Width of the third band of the optical superlattice 2 cos 2x − cos 4x + 2 cos 6x − 2 cos 8x

An atom on the infinite line has H = −d²/dx² + V with V = 2 cos 2x − cos 4x + 2 cos 6x − 2 cos 8x, of period π, in recoil units. Bound the width of band 3, counting the lowest as 1.

Bounds are rounded outwards (lower ones down, upper ones up). Percentages, and bounds on the width for this V, come from the printed numbers.

V is even, so by Floquet theory gap n lies between the levels aₙ and bₙ that grow out of cos nx and sin nx. Band 3 runs from max(a₂, b₂) to min(a₃, b₃), and bounding all four as below shows that these are b₂ and b₃. Adding the amplitudes gives V ≥ v = −7.

b₂ is the lowest level among sin 2x, sin 4x, sin 6x, …, where
V sin 2x = 0.5 sin 2x + 0.5 sin 6x + sin 8x − sin 10x
V sin 4x = sin 4x + sin 6x − 0.5 sin 8x + sin 10x − sin 12x
V sin 6x = 0.5 sin 2x + sin 4x + sin 8x − 0.5 sin 10x + sin 12x − sin 14x
Twice the mean of f(H − E)g, for f and g up to sin 6x, is the matrix

  [4.5 − E, 0, 0.5]
  [0, 17 − E, 1]
  [0.5, 1, 36 − E]

At E = 4.493 its pivots in Gaussian elimination (exact in sign) are 0.00700, 12.5 and −4.29. As one is negative, min–max gives b₂ < 4.493. On the omitted waves H − E ≥ q² + v − E, where q ≥ 8 is the wave number. So the Schur complement is at least the matrix minus Σ uuᵀ/(q² + v − E), with u each wave's column of couplings. For the lower bound take E = 4.462:

omitted | u | denominator
sin 8x | (1, −0.5, 1) | 64 − 7 − 4.462 = 52.538
sin 10x | (−1, 1, −0.5) | 100 − 7 − 4.462 = 88.538
sin 12x | (0, −1, 1) | 144 − 7 − 4.462 = 132.538
sin 14x | (0, 0, −1) | 196 − 7 − 4.462 = 184.538

The entries that change are
(1, 1): 0.038 − 1/52.538 − 1/88.538 ≈ 0.007672
(1, 2): 0 + 0.5/52.538 + 1/88.538 ≈ 0.020812
(1, 3): 0.5 − 1/52.538 − 0.5/88.538 ≈ 0.475319
(2, 2): 12.538 − 0.25/52.538 − 1/88.538 − 1/132.538 ≈ 12.514402
(2, 3): 1 + 0.5/52.538 + 0.5/88.538 + 1/132.538 ≈ 1.022709
(3, 3): 31.538 − 1/52.538 − 0.25/88.538 − 1/132.538 − 1/184.538 ≈ 31.503179

The pivots become 0.00767, 12.5 and 2.05. As none is negative, b₂ ≥ 4.462.

b₃ is the second level among sin x, sin 3x, sin 5x, …, where
V sin x = −sin x + 1.5 sin 3x − 1.5 sin 5x + 2 sin 7x − sin 9x
V sin 3x = 1.5 sin x − sin 3x + 2 sin 5x − 0.5 sin 7x + sin 9x − sin 11x
V sin 5x = −1.5 sin x + 2 sin 3x + sin 7x − 0.5 sin 9x + sin 11x − sin 13x
Up to sin 5x the matrix is

  [−E, 1.5, −1.5]
  [1.5, 8 − E, 2]
  [−1.5, 2, 25 − E]

At E = 8.105 its pivots are −8.11, 0.173 and −0.0147. As two are negative, b₃ < 8.105. For the lower bound take E = 8.082:

omitted | u | denominator
sin 7x | (2, −0.5, 1) | 49 − 7 − 8.082 = 33.918
sin 9x | (−1, 1, −0.5) | 81 − 7 − 8.082 = 65.918
sin 11x | (0, −1, 1) | 121 − 7 − 8.082 = 105.918
sin 13x | (0, 0, −1) | 169 − 7 − 8.082 = 153.918

The entries that change are
(1, 1): −8.082 − 4/33.918 − 1/65.918 ≈ −8.21510184
(1, 2): 1.5 + 1/33.918 + 1/65.918 ≈ 1.54465323
(1, 3): −1.5 − 2/33.918 − 0.5/65.918 ≈ −1.56655092
(2, 2): −0.082 − 0.25/33.918 − 1/65.918 − 1/105.918 ≈ −0.11398235
(2, 3): 2 + 0.5/33.918 + 0.5/65.918 + 1/105.918 ≈ 2.03176788
(3, 3): 16.918 − 1/33.918 − 0.25/65.918 − 1/105.918 − 1/153.918 ≈ 16.86878631

The pivots become −8.22, 0.176 and 0.0642. As only one is negative, b₃ ≥ 8.082.

So 3.589 ≤ b₃ − b₂ ≤ 3.643. With other numbers of waves in each sector:

waves | b₂ | b₃ | uncertainty/width | time
2 | [4.459, 4.501] | [7.97, 8.28] | 9.7% | 2 ms
3 | [4.462, 4.493] | [8.082, 8.105] | 1.5% | 2 ms
4 | [4.464, 4.476] | [8.082, 8.105] | 0.97% | 3 ms
5 | [4.4651334, 4.4651373] | [8.083, 8.095] | 0.33% | 2 ms
6 | [4.4651334, 4.4651371] | [8.084051, 8.084147] | 0.0028% | 2 ms
7 | [4.4651334, 4.4651369] | [8.0840548, 8.0840591] | 0.00022% | 3 ms

The width therefore lies in [3.6189179, 3.6189257], about 72% of the free value 9 − 4.

A band's Wannier function is centred on x = 0 if its two edges have the same parity, and on π/2 otherwise (Kohn, Zak). Certified with up to 24 waves, and rounded outwards:

band | bottom | top | centre
1 | a₀ ≥ −0.78 | b₁ ≤ −0.51 | π/2
2 | a₁ ≥ 1.94 | a₂ ≤ 3.73 | 0
3 | b₂ ≥ 4.46 | b₃ ≤ 8.09 | 0
4 | a₃ ≥ 10.00 | a₄ ≤ 15.32 | 0
5 | b₄ ≥ 16.91 | a₅ ≤ 24.95 | π/2

Changing one amplitude:

amplitude of cos 8x | width of band 3
2 | [3.83, 3.84]
0 | [3.75, 3.76]
−1 | [3.69, 3.70]
−2 | [3.61, 3.62]
−4 | [3.44, 3.45]
−6 | [3.24, 3.25]